Adsorbed layer on the checkerboard lattice, with a hard core, V₂ and V₃

The infinite checkerboard lattice consists of the integer points (x, y) with x + y odd, with metric R² = x² + y². Only symmetries that also keep the grid of points with x and y both even count. Each site has an occupation n = 0 or 1, and H = Σ V nᵢnⱼ, counting each pair once, with couplings labelled by symmetry class. No two particles may form a pair of class 1. The particles model adatoms on the bridge sites of an fcc(100) face, ignoring any lower symmetry of the substrate.

class | R² | example | pairs per site
1 | 2 | (1,0) to (0,1) | 2
2 | 4 | (−1,0) to (1,0) | 1
3 | 8 | (−1,0) to (1,2) | 2

Bound the least energy per site E₀ at each coverage θ from 0 to close packing, for (V₂, V₃) = (−3, 2), (8, 3), (1, −1) and (−2, 1).

With spatial averages θ = ⟨n⟩ and P = ⟨nᵢnⱼ⟩, the energy per site is E = V₂P₂ + 2V₃P₃. An inequality that holds in every state of a small cluster can be averaged over all the cluster's symmetry images. That makes it a linear constraint on these moments in any configuration, periodic or not. Below, a, b, c, … are the values on a cluster's sites, in order, and brackets give the classes of their pairs. Coexisting domains of two structures attain the chord between their points (θ, E). Kanamori's method proves a chord to be E₀ by writing E minus the chord as a sum of nonnegative terms.

For (−3, 2), E = −3P₂ + 4P₃. A search of periodic cells suggests these structures, with moments (θ, P₂, P₃):
I: the empty lattice; (0, 0, 0); E = 0
II: particles only where y ≡ 0 mod 4 (4-site cell); (1/4, 1/4, 0); E = −3/4
III: particles only where y ≡ 0 mod 3 (6-site cell); (1/3, 1/6, 0); E = −1/2
IV: particles only where x ≡ 0 mod 2 (2-site cell); (1/2, 1/2, 1/2); E = 1/2

On the pair a (−1,0), b (1,0) [in class 2], L₁ = ⟨b(1−a)⟩ = θ − P₂ ≥ 0.
Chord I–II is exact, as E + 3θ = 3L₁ + 4P₃ ≥ 0.
On the 5-site cluster a (−1,0), b (1,0), c (−2,1), d (0,1), e (1,2) [ac, ad, bd, de excluded; ab in class 2; be, cd in a further class 2′, with R² = 4; ae in 3; bc, ce in a further class 4, with R² = 10], the integer N = 2a−b+c+d+e has ⟨N⟩ = 4θ and ⟨N²⟩ = 8θ − 4P₂ + 4P₃, so (N−1)(N−2) ≥ 0 gives L₂ = 1 − 2θ − 2P₂ + 2P₃ ≥ 0.
Chord II–III is exact, as E − (3θ − 3/2) = (3/2)L₂ + P₃ ≥ 0.
On (0,−1), (1,0), (2,1) [ab, bc excluded; ac in 3], (a+b+c−1)(a+b+c−2) ≥ 0 gives L₃ = 1 − 3θ + P₃ ≥ 0.
Chord III–IV is exact, as E − (6θ − 5/2) = (3/2)L₂ + L₃ ≥ 0.
On (−1,0), (1,2) [in class 3], L₄ = ⟨a(1−b)⟩ = θ − P₃ ≥ 0.
Also 1/2 − θ = (1/2)L₃ + (1/2)L₄, so IV is close-packed.

So at chemical potential μ the ground state has θ = 1/4 for −3 < μ < 3 and θ = 1/3 for 3 < μ < 6. A linear program at fixed θ also bounds E₀, starting from the range that the one-site moment leaves each term alone (Fréchet's inequalities). The table gives its bound at the θ of II, III and IV as larger clusters are admitted, and the worst gap there, relative to |E| = 3/4 of II.

θ | 1/4 | 1/3 | 1/2 | gap
each term alone (Fréchet) | −3/4 | −1 | −3/2 | 267%
plus L on ≤ 3 sites | −3/4 | −1 | 1/2 | 67%
plus L on ≤ 5 sites | −3/4 | −1/2 | 1/2 | 0

For (8, 3), E = 8P₂ + 6P₃. The candidates are:
I: θ = 0, E = 0
V: particles only where y ≡ 1 mod 4 (4-site cell); (1/4, 0, 0); E = 0
III: θ = 1/3, E = 4/3
IV: θ = 1/2, E = 7

Chord I–V is exact, as E = 8P₂ + 6P₃ ≥ 0.
On the square a (0,−1), b (−1,0), c (1,0), d (0,1) [ab, ac, bd, cd excluded; ad, bc in 2], N = a+b+c+d has ⟨N⟩ = 4θ and ⟨N²⟩ = 4θ + 4P₂, so (N−1)(N−2) ≥ 0 gives L₅ = 1 − 4θ + 2P₂ ≥ 0.
Chord V–III is exact, as E − (16θ − 4) = 4L₅ + 6P₃ ≥ 0.
Chord III–IV is exact, as E − (34θ − 10) = 6L₃ + 4L₅ ≥ 0.
So θ = 1/4 for 0 < μ < 16 and θ = 1/3 for 16 < μ < 34. At θ = 1/2 the linear program's bound, with Fréchet's inequalities always kept, drops from 7 to 3 without L₅. No other single L matters there.

For (1, −1), E = P₂ − 2P₃. The candidates are:
I: θ = 0, E = 0
VI: particles only at (1,0), with periods (2,2), (2,−2) (4-site √2×√2 cell); (1/4, 0, 1/4); E = −1/2
IV: θ = 1/2, E = −1/2

Chord I–VI is exact, as E + 2θ = 2L₄ + P₂ ≥ 0.
Chord VI–IV is exact, as E + 1/2 = 2L₄ + (1/2)L₅ ≥ 0.
So θ = 1/4 for −2 < μ < 0.

For (−2, 1), E = −2P₂ + 2P₃. The candidates are:
I: θ = 0, E = 0
II: θ = 1/4, E = −1/2
IV: θ = 1/2, E = 0

Chord I–II is exact, as E + 2θ = 2L₁ + 2P₃ ≥ 0.
Chord II–IV is exact, as E − (2θ − 1) = L₂ ≥ 0.
So θ = 1/4 for −2 < μ < 2.

The searches whose results were kept took under 0.01 s, with candidate clusters and inequalities already listed.